Hydrogen in a spherical cavity with a screening cloud and a Robin wall: Temple and Lehmann bounds

In atomic units, H = −½∇² − 1/r + 1 − (4/27)r² acts in the 3D continuum region r < 1.5, with ∂ψ/∂r = −0.25ψ at r = 1.5. The terms after the first two are the potential of a uniform cloud of charge −1 that fills the ball. Enclose E, the second level with ℓ = 0. Levels are counted within that sector.

Bounds, including intermediate ones, are rounded outwards (lower ones down, upper ones up). Gaps and percentages come from the printed numbers.

If E < ρ ≤ E₃, the third level, then (H − E)(H − ρ) ≥ 0. That gives Temple's E ≥ ⟨H⟩ − variance/(ρ − ⟨H⟩) whenever ⟨H⟩ < ρ. A polynomial with two nodes whose local energy Hψ/ψ is proved to exceed 12.04 shows that E₃ does too. Rounding down, take ρ = 12.

Put r = 1.5x and write the radial function as f(x). On 0 < x < 1,
  Hf = [−2x f″ − 4f′ − (6 − 9x + 3x³)f]/(9x).
The measure is x² dx, and f needs f′(1) = −(3/8)f(1). The first three basis functions are
  f₁ = 11 − 3x,  Hf₁ = −6/x + 13 − 3x − (11/3)x² + x³
  f₂ = 19x − 11x²,  Hf₂ = −(76/9)/x + 2 + (79/3)x − 11x² − (19/3)x³ + (11/3)x⁴
  f₃ = 27x² − 19x³,  Hf₃ = −36 + (98/3)x + (119/3)x² − 19x³ − 9x⁴ + (19/3)x⁵
i, j | ⟨fᵢ, fⱼ⟩ | ⟨fᵢ, Hfⱼ⟩ | ⟨Hfᵢ, Hfⱼ⟩
1, 1 | 769/30 | −38/105 | 1619/252
1, 2 | 443/20 | 625/504 | 279239/22680
2, 2 | 2081/105 | 3649/756 | 73211/2835
1, 3 | 2017/105 | 65/36 | 13549/1485
2, 3 | 141/8 | 23831/3780 | 228367/9240
3, 3 | 4033/252 | 4441/495 | 12167081/324324

The 2×2 secular equation 913500ε² − 3233812ε − 172385 = 0 has roots −0.052527 and 3.5926 (rounded up), so E ≤ 3.5926. Lehmann's vector, which maximizes the Temple bound, is near
  f = 11f₁ − 13f₂ = 121 − 280x + 143x²,
  Hf = (394/9)/x + 117 − (1126/3)x + (308/3)x² + (280/3)x³ − (143/3)x⁴,
with ⟨H⟩ = 394313/109764 ≈ 3.592 and variance 1.045. Subtracting 1.045/8.408 ≈ 0.124 gives E ≥ 3.468.
The 3×3 secular equation ε³ − 16.37983ε² + 45.10841ε + 2.539396 ≈ 0 has roots −0.055185, 3.5794 and 12.856 (rounded up), so E ≤ 3.5794. Lehmann's vector is near
  f = 4f₁ − 3f₂ − 2f₃ = 44 − 69x − 21x² + 38x³,
  Hf = (4/3)/x + 118 − (469/3)x − 61x² + 61x³ + 7x⁴ − (38/3)x⁵,
with ⟨H⟩ ≈ 3.6117 and variance 0.5334. Subtracting 0.5334/8.388 ≈ 0.0636 gives E ≥ 3.5481.

More polynomials close the gap, which is given relative to Δ = E₃ − E ≈ 8.48:
functions | Ritz upper | Temple with Ritz's vector | Lehmann lower | gap/Δ | seconds
2 | 3.60 | 3.46 | 3.46 | 0.017 | 0.002
3 | 3.580 | 3.518 | 3.548 | 0.0038 | 0.004
4 | 3.56582 | 3.56539 | 3.56569 | 1.5e-5 | 0.005
5 | 3.565792 | 3.565692 | 3.565762 | 3.5e-6 | 0.007
7 | 3.5657853856 | 3.5657853770 | 3.5657853813 | 5.1e-10 | 0.01

At ρ = 12, raising the lower bound from 3.548 to 3.5657853813 closes 56% of the 3-function gap.

Local-energy bounds on the same level with ∂ψ/∂r = −σψ at r = 1.5:
σ | lower | upper
0 | 3.3847 | 3.3848
0.7 | 3.8901 | 3.8902
7 | 6.2247 | 6.2248
∞ (ψ = 0) | 7.5346 | 7.5347